Handy–Bessis bounds for a superconducting island with Josephson energy −8 cos φ + 5 sin 2φ

A superconducting island has H = 4n² + V in units of its charging energy e²/2C, with V = −8 cos φ + 5 sin 2φ. The phase φ has period 2π, and n = −i d/dφ counts Cooper pairs, with no cut-off. V has a local minimum of −11.3 at φ ≈ −0.564; a local minimum of −0.479 at φ ≈ 1.93; a local maximum of 0.479 at φ ≈ 1.21; a local maximum of 11.3 at φ ≈ −2.58. Bound the lowest level, E₀.

Bounds, including derived ones, are rounded outwards (lower ones down, upper ones up). Widths come from the printed numbers.

The lowest state has no node, so cₜ = ∫ψ cos tφ dφ and sₜ = ∫ψ sin tφ dφ are the moments of a positive measure. For a test function h, (H − E)h = R with
  R = −4h″ + (−8 cos φ + 5 sin 2φ − E)h.
At E = E₀, ∫Rψ dφ = 0. Taking h = cos tφ and sin tφ gives
  −4cₜ₊₁ + [4t² − E]cₜ − 4cₜ₋₁ + 2.5sₜ₊₂ − 2.5sₜ₋₂ = 0
  −2.5cₜ₊₂ + 2.5cₜ₋₂ − 4sₜ₊₁ + [4t² − E]sₜ − 4sₜ₋₁ = 0
With c₀ = 1, in terms of E, c₁, s₁ and c₂,
  s₂ = 0.2E + 1.6c₁
  c₃ = −0.32E − 1.56c₁ + 1.6s₁ − 0.4Es₁
  s₃ = 1.6 − 1.6c₁ + 0.4Ec₁ − s₁ + 1.6c₂
  c₄ = −1.56 + 1.28E − 0.08E² + 12.8c₁ − 1.28Ec₁ − 2.56c₂
  s₄ = −0.512E − 0.896c₁ + 2.56s₁ − 0.64Es₁ − 6.4c₂ + 0.4Ec₂

Their Toeplitz matrix must be positive. Where that fails, some h has R > 0, which the integral above forbids at E₀. At E = −7.5,
  h = 56 + 20 cos φ + cos 2φ − 20 sin 2φ
  h″ = −20 cos φ − 4 cos 2φ + 80 sin 2φ
  R = 290 − 222 cos φ + 130 sin φ − 56.5 cos 2φ − 190 sin 2φ − 4 cos 3φ + 130 sin 3φ + 50 cos 4φ + 2.5 sin 4φ
R is positive, with minimum 5.1 at φ ≈ −0.416. As h > 0 too, the local energy E + R/h exceeds E, and E₀ > −7.5 (Barta).
At E = −5.44,
  h = 61.5 + 59 cos φ − 22 sin φ + 12 cos 2φ − 21 sin 2φ − 5 sin 3φ − cos 4φ − sin 4φ
  h″ = −59 cos φ + 22 sin φ − 48 cos 2φ + 84 sin 2φ + 45 sin 3φ + 16 cos 4φ + 16 sin 4φ
  R = 46.06 − 50.54 cos φ + 23.82 sin φ + 18.78 cos 2φ − 32.24 sin 2φ + 11 cos 3φ + 28.3 sin 3φ − 16.94 cos 4φ − 19.44 sin 4φ + 16.5 cos 5φ + 4 sin 5φ + 2.5 cos 6φ − 2.5 sin 6φ
R is positive, with minimum 0.81 at φ ≈ 0.518. Also h > 0, so E₀ > −5.44.
At E = −5.1,
  h = −57.6 − 68 cos φ + 28.6 sin φ − 12.5 cos 2φ + 20.5 sin 2φ + 0.4 cos 3φ + 6 sin 3φ + cos 4φ + sin 4φ
  h″ = 68 cos φ − 28.6 sin φ + 50 cos 2φ − 82 sin 2φ − 3.6 cos 3φ − 54 sin 3φ − 16 cos 4φ − 16 sin 4φ
  R = 29.49 − 21.5 cos φ + 7.26 sin φ + 9.15 cos 2φ + 3.65 sin 2φ − 9.06 cos 3φ − 9.4 sin 3φ + 16.25 cos 4φ + 13.85 sin 4φ − 19 cos 5φ − 3 sin 5φ − 2.5 cos 6φ + 2.5 sin 6φ
R is positive, with minimum 0.59 at φ ≈ −0.106. Here h < 0, so the local energy E + R/h is below E, and E₀ < −5.1.
The table has the best bounds found as more moments are used, each with an exactly checked h. Diagonalization guides the search for E. The interval's width is relative to the first excitation energy, E₁ − E₀ ≈ 8.04.

moments up to | matrix size | E₀ | width | seconds
harmonic 2 | 3 | [−11.3, 11.3] | 2.8 | 0.02
harmonic 4 | 5 | [−6.9, −1.9] | 0.62 | 0.02
harmonic 6 | 7 | [−5.39, −5.12] | 0.034 | 0.03
harmonic 8 | 9 | [−5.2601, −5.2533] | 8.5×10⁻⁴ | 0.04
harmonic 10 | 11 | [−5.256757, −5.256669] | 1.1×10⁻⁵ | 0.05
harmonic 12 | 13 | [−5.25671313, −5.25671242] | 8.8×10⁻⁸ | 0.08

Perturbation theory about the free island multiplies its lowest state by 1 + h₁ + h₂ + …, with
  h₁ = (32 cos φ − 5 sin 2φ)/16
  h₂ = (−28800 sin φ + 9216 cos 2φ − 3200 sin 3φ − 225 cos 4φ)/18432
Its energy term vanishes at orders 3 and 5. Its partial sums, of the terms as rounded, compare with the best bounds on E₀ as follows.

order | energy term | sum | (sum − nearer bound)/(E₁ − E₀)
0 and 1 | 0 | 0 | 0.65
2 | −281/32 ≈ −8.78 | −8.78 | −0.44
4 | ≈ 10.56 | 1.78 | 0.88
6 | ≈ −26.07 | −24.29 | −2.4

Let E* be the lowest level for V = −8 cos φ + 2.5 sin 2φ. With test functions h,
  R = −4h″ + (−8 cos φ + 2.5 sin 2φ − E)h
  −4cₜ₊₁ + [4t² − E]cₜ − 4cₜ₋₁ + 1.25sₜ₊₂ − 1.25sₜ₋₂ = 0
  −1.25cₜ₊₂ + 1.25cₜ₋₂ − 4sₜ₊₁ + [4t² − E]sₜ − 4sₜ₋₁ = 0
  s₂ = 0.4E + 3.2c₁
  c₃ = −1.28E − 9.24c₁ + 3.2s₁ − 0.8Es₁
  s₃ = 3.2 − 3.2c₁ + 0.8Ec₁ − s₁ + 3.2c₂
At E = −6,
  h = 13 + 10 cos φ − 4 sin φ + cos 2φ − 3 sin 2φ
  h″ = −10 cos φ + 4 sin φ − 4 cos 2φ + 12 sin 2φ
  R = 34.25 − 13 cos φ − 15.5 sin φ − 18 cos 2φ − 17.5 sin 2φ + cos 3φ + 24.5 sin 3φ + 3.75 cos 4φ + 1.25 sin 4φ
R is positive, with minimum 3.0 at φ ≈ −0.278. Also h > 0, so E* > −6.
At E = −2.5,
  h = −3 − 6 cos φ − cos 2φ + sin 2φ
  h″ = 6 cos φ + 4 cos 2φ − 4 sin 2φ
  R = 17.75 − 11 cos φ − 11.5 sin φ + 5.5 cos 2φ + 11 sin 2φ + 4 cos 3φ − 11.5 sin 3φ − 1.25 cos 4φ − 1.25 sin 4φ
R is positive, with minimum 2.3 at φ ≈ 2.37. Here h changes sign at φ ≈ −1.85 and 2.25. Kept only where h < 0, so that hR < 0, the test function is a trial state of energy below E, so E* < −2.5.
Moments up to harmonic 12 put E* in [−4.54017807, −4.54017803], and E* − E₀ in [0.71653435, 0.71653510].